10 to 200 bosons with quartic springs with a core in two dimensions

N identical bosons move in the two-dimensional continuum at zero total momentum, with H = Σpᵢ²/2m + Σv(rᵢⱼ) and
v(r) = r⁴ + 15 exp(−(r/0.5)²).
Units are ħ = m = 1. Bound ε, the ground-state energy divided by the number of pairs N(N − 1)/2, for N = 10, 16, 80 and 200.

Bounds are rounded outwards (lower ones down, upper ones up), as are the terms that add up to them. Percentages come from the printed numbers.

H is the sum over pairs of h = ap² + v with a = 2/N, so ε is at least h's lowest level (Hall–Post). Averaging over triples or quadruples instead needs the ground state of three or four bosons with ħ²/m = 3a/2 or 2a, which Temple's inequality can enclose. A real state also has a structure factor S(q) = 1 + (N − 1)⟨exp(iq·r)⟩ ≥ 0, which the pair problem ignores. Any φ with a positive Fourier transform makes use of it: Σφ(rᵢⱼ) ≥ −Nφ(0)/2, so ε is at least the lowest level of h − φ, less φ(0)/(N − 1). For φ = Σc exp(−(r/b)²) the condition is Σcb² exp(−b²q²/4) > 0, which is checked for all q. Where S is negative, φ is fitted with up to two, four and six Gaussians, and a fit is shown only if it closes a further 1% of the gap. From above, a Gaussian in which each component of r has variance s gives ε ≤ a/2s + 8 s² + 15/(1 + 8s), and a Hartree state puts every particle in one round orbital of freer shape.

N = 10. At a = 0.2, ε ≥ 2.95. Three bosons could give at most 9.90/3, but no gain was certified. Four bosons could give at most 22.11/6, but no gain was certified. The lowest level of h has S(3.79) ≈ −1.34, which no real state can have. With φ = 20.3 exp(−(r/0.63)²) − 20.1 exp(−(r/0.9)²) + 6.7 exp(−(r/1.3)²) − 0.9 exp(−(r/1.8)²), ε ≥ 3.69 − 6/9 ≥ 3.02 (0.2 s). At s = 0.424, ε ≤ 0.24 + 4.86 = 5.10, and the Hartree state gives 4.75.

N = 16. At a = 0.125, ε ≥ 2.60. Three bosons could give at most 8.68/3, but no gain was certified. Four bosons could give at most 19.97/6, but no gain was certified. The lowest level of h has S(3.83) ≈ −3.27, which no real state can have. With φ = 16.2 exp(−(r/0.52)²) − 8.2 exp(−(r/0.73)²), ε ≥ 3.21 − 8/15 ≥ 2.67 (0.05 s). With φ = 35.8 exp(−(r/0.62)²) − 38.3 exp(−(r/0.89)²) + 14 exp(−(r/1.2)²) − exp(−(r/1.8)²), ε ≥ 3.85 − 10.5/15 ≥ 3.15 (0.3 s). At s = 0.419, ε ≤ 0.15 + 4.86 = 5.01, and the Hartree state gives 4.62.

N = 80. At a = 0.025, ε ≥ 1.84. Three bosons could give at most 5.94/3, but no gain was certified. Four bosons could give at most 14.89/6, but no gain was certified. The lowest level of h has S(3.95) ≈ −26.2, which no real state can have. With φ = 26.7 exp(−(r/0.51)²) − 13.7 exp(−(r/0.71)²), ε ≥ 3.02 − 13/79 ≥ 2.85 (0.3 s). With φ = 37.1 exp(−(r/0.6)²) − 34.5 exp(−(r/0.86)²) + 10.1 exp(−(r/1.2)²) − 0.8 exp(−(r/1.7)²), ε ≥ 3.61 − 11.9/79 ≥ 3.45 (0.9 s). With six Gaussians, ε ≥ 3.65 − 11.3/79 ≥ 3.50 (1.0 s). At s = 0.412, ε ≤ 0.04 + 4.85 = 4.89, and the Hartree state gives 4.41.

N = 200. At a = 0.01, ε ≥ 1.61. The lowest level of h has S(4.00) ≈ −71.4, which no real state can have. With φ = 26.4 exp(−(r/0.5)²) − 13.4 exp(−(r/0.7)²), ε ≥ 2.78 − 13/199 ≥ 2.71 (0.6 s). With φ = 4.6 exp(−(r/0.46)²) + 27.9 exp(−(r/0.65)²) − 27 exp(−(r/0.91)²) + 6.1 exp(−(r/1.3)²), ε ≥ 3.43 − 11.6/199 ≥ 3.37 (0.9 s). With six Gaussians, ε ≥ 3.59 − 11.1/199 ≥ 3.53 (1.5 s). At s = 0.411, ε ≤ 0.02 + 4.85 = 4.87, and the Hartree state gives 4.36.

Summary. The Hall–Post gap runs up to the Hartree bound, so it includes that state's own error. It is relative to the Hartree state's height above min v ≈ 1.22, and the next column gives the share of it that this step closes.
N | Hall–Post gap | φ | energy per particle
10 | 51% | 4% | [13.59, 21.38]
16 | 59% | 27% | [23.62, 34.65]
80 | 81% | 65% | [138.2, 174.2]
200 | 88% | 70% | [351.2, 433.9]